Forces and potentials from energy bounds for ¹A₁, ³B₂ and ¹B₂ in Li₂He⁶⁺ (isosceles triangle with apex angle 120°, R = 1 bohr)

Two electrons move in the continuum around fixed nuclei: Li(1) and Li(2) are each a distance R from He, at an angle of 120°, where R = 1. In atomic units Ĥ = h₁ + h₂ + 1/r₁₂, with h = −∇²/2 − 3/r_Li(1) − 2/r_He − 3/r_Li(2). Energies omit the nuclear repulsion, 2·6/1 + 9/1.732 ≈ 17.196. The point group is C2v, with Li(1) at (0, 0.87, −0.13), He at (0, 0, 0.38) and Li(2) at (0, −0.87, −0.13). In each of the sectors ¹A₁ (totally symmetric), ³B₂ (transforming like y) and ¹B₂, the levels are E₀ ≤ E₁ ≤ …, with each multiplet counted once. What does an enclosure of E₀ prove about the exact state?

Bounds are rounded outwards (lower ones and ρ down, upper ones up), and the factor 2λ + 2c − s is rounded up. Relative widths come from the printed numbers.

Certified lower bounds on the levels of h include −8.934 (1a₁), −8.066 (1b₂), −6.095 (2a₁) and −4.493 (3a₁). Their sums bound the levels of Ĥ, as the repulsion is positive. Bazley's projection, 1/r₁₂ ≥ (Q r₁₂ Q)⁻¹ with Q spanned by the pairs of 27 orbitals, restores part of it:

sector | some low configurations without repulsion | Bazley's E₀ ≥ | Bazley's E₁ ≥
¹A₁ | (1a₁)² −17.868, (1b₂)² −16.132, 1a₁ 2a₁ −15.029 | −16.793 | −14.984
³B₂ | 1a₁ 1b₂ −17.000, 1b₂ 2a₁ −14.161, 1b₂ 3a₁ −12.559 | −16.298 | −13.356
¹B₂ | 1a₁ 1b₂ −17.000, 1b₂ 2a₁ −14.161, 1b₂ 3a₁ −12.559 | −15.533 | −13.016

A normalized ψ of K correlated Gaussians has λ = ⟨Ĥ⟩ and r = (Ĥ − λ)ψ. Even with half its kinetic energy, h is certified to stay above −14.4. So with T the electrons' kinetic energy and any s > 0, Ĥ + c ≥ (T + s)/2 for c = 28.8 + s/2. Given ρ ≤ E₁ and μ ≥ ⟨r|(Ĥ + c)⁻¹|r⟩, the weighted Temple inequality bounds λ − E₀ by ε = μ(ρ + c)/(ρ − λ). Where Bazley's bound on E₀ is closer, ε is the distance to that. The part χ of ψ orthogonal to the exact state lies above ρ and has ⟨χ|Ĥ − E₀|χ⟩ ≤ ε, so ‖χ‖² ≤ b = ε/(ρ − λ) and ⟨χ|T|χ⟩ ≤ τ = 2ε + (2λ + 2c − s)b. By hydrogen's inequality ⟨χ|1/r|χ⟩ ≤ ‖χ‖‖∇χ‖, its 1/r₁₂ is at most √(bτ), and its Σ1/r over both electrons twice that. For an operator A ≥ 0, √⟨A⟩ obeys the triangle inequality, so the exact mean lies between the two values (√⟨ψ|A|ψ⟩ ± √⟨χ|A|χ⟩)², once the larger is divided by 1 − b. Each step is rounded outwards, with μ covering the rounding of λ, and each ± has one more unit in its last digit for the rounding of the root before it.

¹A₁ has ρ = −14.984, s = 5 and c = 31.3. Some smaller bases give:

K | λ | μ | ε | b | τ | √(T in ψ) ± √τ | exact T
32 | −16.7527 | 0.00441 | 0.0403 | 0.0228 | 0.631 | 2.682 ± 0.796 | [3.5, 12.4]
64 | −16.75422 | 0.000481 | 0.00444 | 0.00251 | 0.0694 | 2.682 ± 0.265 | [5.8, 8.8]
128 | −16.754390 | 5.18×10⁻⁵ | 0.000478 | 0.000270 | 0.00747 | 2.6823 ± 0.0866 | [6.73, 7.67]

At K = 256 (77 s), λ = −16.7544070 and μ = 6.28×10⁻⁶. Rounding up, ε = 0.0000579, b = 0.0000579/1.7704070 = 3.28×10⁻⁵, τ = 2·0.0000579 + 24.10·3.28×10⁻⁵ = 0.000907 and √(bτ) = 0.000173.

A | mean in ψ | its root ± √(bound in χ) | exact mean | relative width
T | 7.19461 | 2.6823 ± 0.0303 | [7.03, 7.36] | 4.6%
1/r₁₂ | 0.96752 | 0.9836 ± 0.0133 | [0.941, 0.994] | 5.5%
Σ1/r_Li(1) | 3.17110 | 1.7808 ± 0.0188 | [3.10, 3.24] | 4.4%
Σ1/r_He | 2.94497 | 1.7161 ± 0.0188 | [2.88, 3.01] | 4.4%

³B₂ has ρ = −13.356, s = 5 and c = 31.3. Some smaller bases give:

K | λ | μ | ε | b | τ | √(T in ψ) ± √τ | exact T
32 | −16.2862 | 0.00174 | 0.0107 | 0.00366 | 0.114 | 2.984 ± 0.339 | [6.9, 11.1]
64 | −16.286874 | 0.000157 | 0.000962 | 0.000329 | 0.0102 | 2.984 ± 0.102 | [8.3, 9.6]
128 | −16.2869301 | 1.62×10⁻⁵ | 0.0000992 | 3.39×10⁻⁵ | 0.00105 | 2.9843 ± 0.0326 | [8.71, 9.11]

At K = 256 (70 s), λ = −16.2869352 and μ = 2.86×10⁻⁶. Rounding up, ε = 0.0000176, b = 0.0000176/2.9309352 = 6.01×10⁻⁶, τ = 2·0.0000176 + 25.03·6.01×10⁻⁶ = 0.000186 and √(bτ) = 3.35×10⁻⁵.

A | mean in ψ | its root ± √(bound in χ) | exact mean | relative width
T | 8.90609 | 2.9843 ± 0.0138 | [8.82, 8.99] | 1.9%
1/r₁₂ | 0.691601 | 0.83163 ± 0.00580 | [0.681, 0.702] | 3.0%
Σ1/r_Li(1) | 3.478725 | 1.86513 ± 0.00820 | [3.448, 3.510] | 1.8%
Σ1/r_He | 2.506136 | 1.58308 ± 0.00820 | [2.480, 2.533] | 2.1%

¹B₂ has ρ = −13.016, s = 5 and c = 31.3. Some smaller bases give:

K | λ | μ | ε | b | τ | √(T in ψ) ± √τ | exact T
32 | −15.4262 | 0.00352 | 0.0268 | 0.0112 | 0.354 | 2.810 ± 0.596 | [4.9, 11.8]
64 | −15.42752 | 0.000397 | 0.00302 | 0.00126 | 0.0398 | 2.811 ± 0.201 | [6.8, 9.1]
128 | −15.427660 | 4.12×10⁻⁵ | 0.000313 | 0.000130 | 0.00411 | 2.8108 ± 0.0643 | [7.54, 8.27]

At K = 256 (64 s), λ = −15.4276734 and μ = 5.57×10⁻⁶. Rounding up, ε = 0.0000423, b = 0.0000423/2.4116734 = 1.76×10⁻⁵, τ = 2·0.0000423 + 26.75·1.76×10⁻⁵ = 0.000556 and √(bτ) = 9.90×10⁻⁵.

A | mean in ψ | its root ± √(bound in χ) | exact mean | relative width
T | 7.90068 | 2.8108 ± 0.0237 | [7.76, 8.04] | 3.5%
1/r₁₂ | 1.423360 | 1.19305 ± 0.00996 | [1.399, 1.448] | 3.4%
Σ1/r_Li(1) | 3.18711 | 1.7852 ± 0.0142 | [3.13, 3.24] | 3.5%
Σ1/r_He | 2.81454 | 1.6777 ± 0.0142 | [2.767, 2.863] | 3.4%

The total energy E is E₀ ∈ [λ − ε, λ] plus the centres' own [17.1961, 17.1962]. The virial theorem gives the force on a uniform stretch, −R dE/dR = E + ⟨T⟩:

state | E | E + ⟨T⟩ | dE/dR | the frame tends to
¹A₁ | [0.4416, 0.4418] | [7.4716, 7.8018] | [−7.81, −7.47] | expand
³B₂ | [0.9091, 0.9093] | [9.7291, 9.8993] | [−9.90, −9.72] | expand
¹B₂ | [1.7683, 1.7686] | [9.5283, 9.8086] | [−9.81, −9.52] | expand

The exact means are ordered (with overlapping ones in braces) as follows.
T: ¹A₁ < ¹B₂ < ³B₂
1/r₁₂: ³B₂ < ¹A₁ < ¹B₂
Σ1/r_Li(1): {¹A₁, ¹B₂} < ³B₂
Σ1/r_He: ³B₂ < ¹B₂ < ¹A₁